Magnetization curves of an Ising model on the fcc lattice, with J₁, J₂, J₃, J₅ and J₆

The infinite fcc lattice consists of the integer points (x, y, z) with x + y + z even, with metric R² = x² + y² + z². Each site has a spin σ = ±1, and H = Σ J σᵢσⱼ, counting each pair once, with couplings labelled by symmetry class.

class | R² | example | pairs per site
1 | 2 | (0,0,0) to (1,1,0) | 6
2 | 4 | (0,0,0) to (2,0,0) | 3
3 | 6 | (0,0,0) to (2,1,1) | 12
5 | 10 | (0,0,0) to (3,1,0) | 12
6 | 12 | (0,0,0) to (2,2,2) | 4

Bound the least energy per site E₀ at each magnetization M from 0 to 1, for (J₁, J₂, J₃, J₅, J₆) = (12, 2, 1, 1, 1), (4, −1, −1, 1, −1) and (20, 13, 7, 1, 5).

With spatial averages M = ⟨σ⟩ and C = ⟨σᵢσⱼ⟩, the energy per site is E = 6J₁C₁ + 3J₂C₂ + 12J₃C₃ + 12J₅C₅ + 4J₆C₆. An inequality that holds in every state of a small cluster can be averaged over all the cluster's symmetry images. That makes it a linear constraint on these moments in any configuration, periodic or not. Below, a, b, c, … are the values on a cluster's sites, in order, and brackets give the classes of their pairs. Coexisting domains of two structures attain the chord between their points (M, E). Kanamori's method proves a chord to be E₀ by writing E minus the chord as a sum of nonnegative terms.

For (12, 2, 1, 1, 1), E = 72C₁ + 6C₂ + 12C₃ + 12C₅ + 4C₆. A search of periodic cells suggests these structures, with moments (M, C₁, C₂, C₃, C₅, C₆):
I: σ = −1 only where 2x + z ≡ 0, 1 mod 4 (4-site cell, chalcopyrite-like order); (0, −1/3, 1/3, 1/3, −1/3, −1); E = −26
II: σ = −1 only at (0,0,0), (1,3,0), (0,1,1), (0,2,2), (1,3,2), (0,1,3), with periods (2,0,2), (2,0,−2), (0,4,0) (16-site cell); (1/4, −1/6, 1/6, 1/6, −1/6, −1/2); E = −13
III: σ = −1 only where 2x + z ≡ 0 mod 4 (4-site cell, D0₂₂ order); (1/2, 0, 2/3, 1/3, 0, 0); E = 8
IV: σ = −1 only at (0,0,0), with periods (2,2,0), (2,0,2), (0,2,2) (8-site cell); (3/4, 1/2, 1/2, 1/2, 1/2, 1/2); E = 53
V: σ = +1 everywhere; (1, 1, 1, 1, 1, 1); E = 106

On the pair a (0,0,0), b (2,2,2) [in class 6], L₁ = ⟨(1−a)(1−b)⟩ = 1 − 2M + C₆ ≥ 0.
On the tetrahedron a (0,0,0), b (3,1,0), c (3,0,1), d (0,1,1) [ad, bc in class 1; ab, ac, bd, cd in 5], ⟨(a+b+c+d−1)²⟩ = 5 − 8M + 4C₁ + 8C₅ ≥ 1, as the sum is odd, so L₂ = 1 − 2M + C₁ + 2C₅ ≥ 0.
On the regular tetrahedron a (0,0,0), b (1,1,0), c (1,0,1), d (0,1,1) [all pairs in class 1], ⟨(a+b+c+d−1)²⟩ = 5 − 8M + 12C₁ ≥ 1, so L₃ = 1 − 2M + 3C₁ ≥ 0.
On a (0,−1,−1), b (1,0,−1), c (1,−1,0), d (0,0,0), e (2,0,0), f (1,1,0), g (1,0,1), k (2,1,1) [ab, ac, ad, bc, bd, be, bf, cd, ce, cg, df, dg, ef, eg, ek, fg, fk, gk in 1; bg, cf, de in 2; ae, af, ag, bk, ck, dk in 3; ak in 6], ⟨(a+b+c+d+e+f+g+k−1)²⟩ = 9 − 16M + 36C₁ + 6C₂ + 12C₃ + 2C₆ ≥ 1, so L₄ = 4 − 8M + 18C₁ + 3C₂ + 6C₃ + C₆ ≥ 0.
Chord I–II is exact, as E − (52M − 26) = 2L₁ + 6L₂ + 10L₃ + 2L₄ ≥ 0.
On the sites of L₄, ⟨(a+b+c+d+e+f+g+k−3)²⟩ = 17 − 48M + 36C₁ + 6C₂ + 12C₃ + 2C₆ ≥ 1, so L₅ = 8 − 24M + 18C₁ + 3C₂ + 6C₃ + C₆ ≥ 0.
Chord II–III is exact, as E − (84M − 34) = 2L₁ + 6L₂ + 10L₃ + 2L₅ ≥ 0.
On (0,0,0), (3,1,0) [in class 5], L₆ = ⟨(1−a)(1−b)⟩ = 1 − 2M + C₅ ≥ 0.
On (0,0,0), (1,1,0) [in class 1], L₇ = ⟨(1−a)(1−b)⟩ = 1 − 2M + C₁ ≥ 0.
On the sites of L₄, ⟨(a+b+c+d+e+f+g+k−5)²⟩ = 33 − 80M + 36C₁ + 6C₂ + 12C₃ + 2C₆ ≥ 1, so L₈ = 16 − 40M + 18C₁ + 3C₂ + 6C₃ + C₆ ≥ 0.
Chord III–IV is exact, as E − (180M − 82) = 2L₁ + 12L₆ + 36L₇ + 2L₈ ≥ 0.
On (0,0,0), (2,1,1) [in class 3], L₉ = ⟨(1−a)(1−b)⟩ = 1 − 2M + C₃ ≥ 0.
On (0,0,0), (2,0,0) [in class 2], L₁₀ = ⟨(1−a)(1−b)⟩ = 1 − 2M + C₂ ≥ 0.
Chord IV–V is exact, as E − (212M − 106) = 4L₁ + 12L₆ + 72L₇ + 12L₉ + 6L₁₀ ≥ 0.

So in a field, with energy E − hM, M = 0 for 0 < h < 52, M = 1/4 for 52 < h < 84, M = 1/2 for 84 < h < 180, M = 3/4 for 180 < h < 212 and M = 1 for h > 212. A linear program at fixed M also bounds E₀, starting from the range that the one-site moment leaves each term alone (Fréchet's inequalities). The table gives its bound at the M of I, II, III and IV as larger clusters are admitted, and the worst gap there, relative to the 26 by which I beats a random arrangement with the same M, which has E = 0.

M | 0 | 1/4 | 1/2 | 3/4 | gap
each term alone (Fréchet) | −106 | −53 | 0 | 53 | 308%
plus L on ≤ 4 sites | −50 | −25 | 0 | 53 | 92%
plus L on ≤ 8 sites | −26 | −13 | 8 | 53 | 0

For (4, −1, −1, 1, −1), E = 24C₁ − 3C₂ − 12C₃ + 12C₅ − 4C₆. The candidates are:
VI: σ = −1 only where y ≡ 0 mod 2 (2-site cell, L1₀ order); (0, −1/3, 1, −1/3, −1/3, 1); E = −15
VII: σ = −1 only at (0,0,0), with periods (2,0,0), (0,2,0), (0,0,2) (4-site cell, L1₂ order); (1/2, 0, 1, 0, 0, 1); E = −7
V: M = 1, E = 17

On a (0,−1,−1), b (1,−1,0), c (0,0,0), d (2,0,0), e (1,1,0), f (1,0,1), g (2,1,1) [ab, ac, bc, bd, bf, ce, cf, de, df, dg, ef, eg, fg in 1; be, cd in 2; ad, ae, af, bg, cg in 3; ag in 6], ⟨(d+e+f+g−a−b−c)²⟩ = 7 + 10C₁ − 4C₂ − 10C₃ − 2C₆ ≥ 1, so L₁₁ = 3 + 5C₁ − 2C₂ − 5C₃ − C₆ ≥ 0.
On a (0,0,0), b (3,1,0), c (0,1,1), d (1,−1,2), e (2,2,2), add these lines, whose means follow the arrows:
  ac → C₁
  −(ad + be + cd + ce) → −4C₃
  ab + bc + de → 3C₅
  −(ae + bd) → −2C₆
Over 2⁵ states the least sum is −2, so L₁₂ = 2 + C₁ − 4C₃ + 3C₅ − 2C₆ ≥ 0.
Chord VI–VII is exact, as E − (16M − 15) = 4L₂ + 4L₃ + (4/3)L₁₁ + (4/3)L₁₂ + (1/3)(1 − C₂) ≥ 0.
Chord VII–V is exact, as E − (48M − 31) = 8L₆ + 16L₇ + (4/3)L₁₁ + (4/3)L₁₂ + (1/3)(1 − C₂) ≥ 0.
So M = 0 for 0 < h < 16, M = 1/2 for 16 < h < 48 and M = 1 for h > 48. At M = 0 the linear program's bound, with Fréchet's inequalities always kept, drops from −15 to −61/3 without L₂, −19 without L₁₁ and −183/10 without L₁₂. No other single L matters there.

For (20, 13, 7, 1, 5), E = 120C₁ + 39C₂ + 84C₃ + 12C₅ + 20C₆. The candidates are:
VIII: σ = −1 only where x + y − z ≡ 0 mod 4 (2-site cell, L1₁ order); (0, 0, −1, 0, 0, −1); E = −59
IX: σ = −1 only at (0,0,0), (1,1,0), (0,1,3), with periods (2,2,0), (2,0,2), (0,2,2) (8-site cell); (1/4, 0, −1/2, 0, 0, −1/2); E = −59/2
X: σ = −1 only at (0,0,0), with periods (1,0,1), (1,2,−1), (−1,2,1) (4-site cell); (1/2, 1/6, 0, 1/6, 1/6, 0); E = 36
IV: M = 3/4, E = 275/2
V: M = 1, E = 275

On the tetrahedron a (1,2,−1), b (2,0,0), c (−1,0,1), d (0,2,2) [ab, cd in 3; ad, bc in 5; ac, bd in 6], ⟨(a+b+c+d−1)²⟩ = 5 − 8M + 4C₃ + 4C₅ + 4C₆ ≥ 1, so L₁₃ = 1 − 2M + C₃ + C₅ + C₆ ≥ 0.
On a (0,0,0), b (2,0,0), c (1,1,0), d (0,−1,1), e (2,−1,1), f (1,1,2) [ac, ad, bc, be in 1; ab, cf, de in 2; ae, af, bd, bf, cd, ce, df, ef in 3], ⟨(a+b+c+d+e+f−1)²⟩ = 7 − 12M + 8C₁ + 6C₂ + 16C₃ ≥ 1, so L₁₄ = 3 − 6M + 4C₁ + 3C₂ + 8C₃ ≥ 0.
Chord VIII–IX is exact, as E − (118M − 59) = (12/5)L₁ + (28/5)L₄ + (39/5)L₁₀ + 12L₁₃ + (24/5)L₁₄ ≥ 0.
On a (0,0,0), b (2,0,0), c (−1,1,0), d (1,1,0), e (−1,0,1), f (1,0,1), g (0,1,1), k (2,1,1), add:
  −3(a + b + c + d + e + f + g + k) → −24M
  ac + ad + ae + af + ag + bd + bf + bk + ce + cg + df + dg + dk + eg + fg + fk → 16C₁
  ab + cd + ef + gk → 4C₂
  ak + bg + cf + de → 4C₃
  bc + be + ck + ek → 4C₅
Over 2⁸ states the least sum is −8, so L₁₅ = 2 − 6M + 4C₁ + C₂ + C₃ + C₅ ≥ 0.
On a (1,0,−1), b (0,1,−1), c (−1,−1,0), d (1,−1,0), e (0,0,0), f (2,0,0), g (1,0,1), k (0,1,1), add:
  −3(a + b + c + d + e + f + g + k) → −24M
  ab + ad + ae + af + be + ce + de + df + dg + eg + ek + fg + gk → 13C₁
  ag + bk + cd + ef → 4C₂
  ac + ak + bc + bd + bf + bg + cg + ck + dk + fk → 10C₃
  cf → C₅
Over 2⁸ states the least sum is −8, so L₁₆ = 8 − 24M + 13C₁ + 4C₂ + 10C₃ + C₅ ≥ 0.
Chord IX–X is exact, as E − (262M − 95) = 20L₁ + 3L₁₀ + 4L₁₅ + 8L₁₆ ≥ 0.
On the sites of L₁₅, add:
  −5(a + b + c + d + e + f + g + k) → −40M
  ac + ad + ae + af + ag + bd + bf + bk + ce + cg + df + dg + dk + eg + fg + fk → 16C₁
  ab + cd + ef + gk → 4C₂
  ak + bg + cf + de → 4C₃
  bc + be + ck + ek → 4C₅
Over 2⁸ states the least sum is −16, so L₁₇ = 4 − 10M + 4C₁ + C₂ + C₃ + C₅ ≥ 0.
On the sites of L₁₆, add:
  −5(a + b + c + d + e + f + g + k) → −40M
  ab + ad + ae + af + be + ce + de + df + dg + eg + ek + fg + gk → 13C₁
  ag + bk + cd + ef → 4C₂
  ac + ak + bc + bd + bf + bg + cg + ck + dk + fk → 10C₃
  cf → C₅
Over 2⁸ states the least sum is −16, so L₁₈ = 16 − 40M + 13C₁ + 4C₂ + 10C₃ + C₅ ≥ 0.
Chord X–IV is exact, as E − (406M − 167) = 20L₁ + 3L₁₀ + 4L₁₇ + 8L₁₈ ≥ 0.
Chord IV–V is exact, as E − (550M − 275) = 20L₁ + 12L₆ + 120L₇ + 84L₉ + 39L₁₀ ≥ 0.
So M = 0 for 0 < h < 118, M = 1/4 for 118 < h < 262, M = 1/2 for 262 < h < 406, M = 3/4 for 406 < h < 550 and M = 1 for h > 550. At M = 0 the linear program's bound drops from −59 to −323/4 without L₄, −65 without L₁₃ and −605/7 without L₁₄. No other single L matters there.

The searches whose results were kept took 0.7 s, with candidate clusters and inequalities already listed.